A screened interlayer exciton

For layers 3 apart with screening length r₀ = 1, the attraction is modelled as v = ∫₀^∞ e^(−t) dt/√(r² + 9 + t²). In excitonic units the relative motion in the continuum plane has H = −½∇² + V, with V = −v. Enclose E, the lowest level with angular momentum m = 3.

Bounds are rounded outwards (lower ones down, upper ones up), and coefficients so as to lower each tangent and raise the parabola. Gaps and percentages come from the printed numbers.

On radial functions, with measure r dr, H = −½(d²/dr² + (1/r)d/dr) + 4.5/r² + V. Near 0, v ≈ 0.3102, and far out v ≈ 1/r − 5.5/r³. Since V ≥ −1/r, the Coulomb level with no nodes, n = 7/2, gives E ≥ −1²/(2·3.5²) = −2/49. V is convex in 1/r, so it lies above its tangent at r = 13, −0.00451 − 0.9107/r. Hence E ≥ −0.00451 − 0.9107²/(2·3.5²) ≥ −0.03837. V is concave in r², so it lies below the parabola −0.0855 + 0.00009627r² that touches at r = 17. Its frequency is ω = √0.00019254, so E ≤ −0.0855 + 4ω ≤ −0.0299.

The positive function ψ = r³ (r + 1.3)^(0.26) exp(−0.274r) has
  Hψ/ψ = V − 0.037538 + 0.259/r + 0.77124/(r + 1.3) + 0.0962/(r + 1.3)².
Interval arithmetic shows that this exceeds −0.0379 everywhere, so by Barta's theorem E does too.
Some values, each from the unrounded v:
r | r·v | V | tangent | parabola | Hψ/ψ
0.5 | 0.153 | −0.306 | −1.83 | −0.0855 | 0.632
2 | 0.525 | −0.263 | −0.460 | −0.0851 | 0.0719
4 | 0.775 | −0.194 | −0.232 | −0.0840 | −0.0175
8 | 0.925 | −0.116 | −0.118 | −0.0793 | −0.0367
10 | 0.950 | −0.0950 | −0.0956 | −0.0759 | −0.0376
20 | 0.987 | −0.0493 | −0.0500 | −0.0470 | −0.0375
40 | 0.997 | −0.0249 | −0.0273 | 0.0685 | −0.0372
80 | 0.999 | −0.0125 | −0.0159 | 0.531 | −0.0373

Temple's E ≥ ⟨H⟩ − variance/(ρ − ⟨H⟩) needs a floor ρ under all but one level of m = 3. The tangent at r = 21, with n = 9/2, gives −0.00114 − 0.9639²/(2·4.5²) ≥ −0.02409. That is used as ρ. The trial φ = r³ (1 + 0.31r)exp(−0.31r) has Hφ = r³ (0.3844 − 0.0148955r)exp(−0.31r) + Vφ, so ⟨H⟩ ≈ 0.032033 − 0.069401 = −0.037368, the first term being kinetic, with variance 1.47e-6. Subtracting 1.47e-6/0.0133 gives E ≥ −0.03748.

Lehmann's and Ritz's bounds from r³ (1 + αr)exp(−αr), with a geometric sequence of α chosen afresh in each row. The moments (uncertified) are Ritz's, and the variance is that of the mixture with the highest Temple bound. Gaps are relative to the binding at the best upper bound.
functions | first α | ratio | ⟨r⟩ | ⟨v⟩ | variance | lower | upper | gap/binding | seconds, given the α
1 | 0.31 | – | 15.5 | 0.0694 | 1.5e-6 | −0.03748 | −0.03736 | 0.0032 | 0.006
2 | 0.28 | 1.3 | 15.6 | 0.0696 | 3.6e-8 | −0.0373944 | −0.0373917 | 7.2e-5 | 0.007
3 | 0.28 | 1.2 | 15.6 | 0.0696 | 2.9e-8 | −0.0373941 | −0.0373920 | 5.6e-5 | 0.009
5 | 0.2 | 1.5 | 15.6 | 0.0697 | 3.5e-9 | −0.03739241 | −0.03739218 | 6.2e-6 | 0.007
8 | 0.2 | 1.2 | 15.6 | 0.0697 | 1.5e-10 | −0.037392226 | −0.037392215 | 2.9e-7 | 0.009

So −0.037392226 ≤ E ≤ −0.037392215. Half of the variance comes from r < 6.7 with one function, and from r < 9.5 with 8. Relative to the binding energy, the earlier lower bounds fall short of the best upper one by 9.2% (Coulomb), 2.6% (tangent) and 1.4% (Barta).

Varying r₀:
r₀ | tangent | parabola | lower | upper
0.35 | −0.03869 | −0.0301 | −0.037793 | −0.037792
0.7 | −0.03855 | −0.03 | −0.037617 | −0.037616
1 | −0.03837 | −0.0299 | −0.037393 | −0.037392
1.4 | −0.03804 | −0.0298 | −0.037014 | −0.037013
2.8 | −0.03649 | −0.0289 | −0.035329 | −0.035328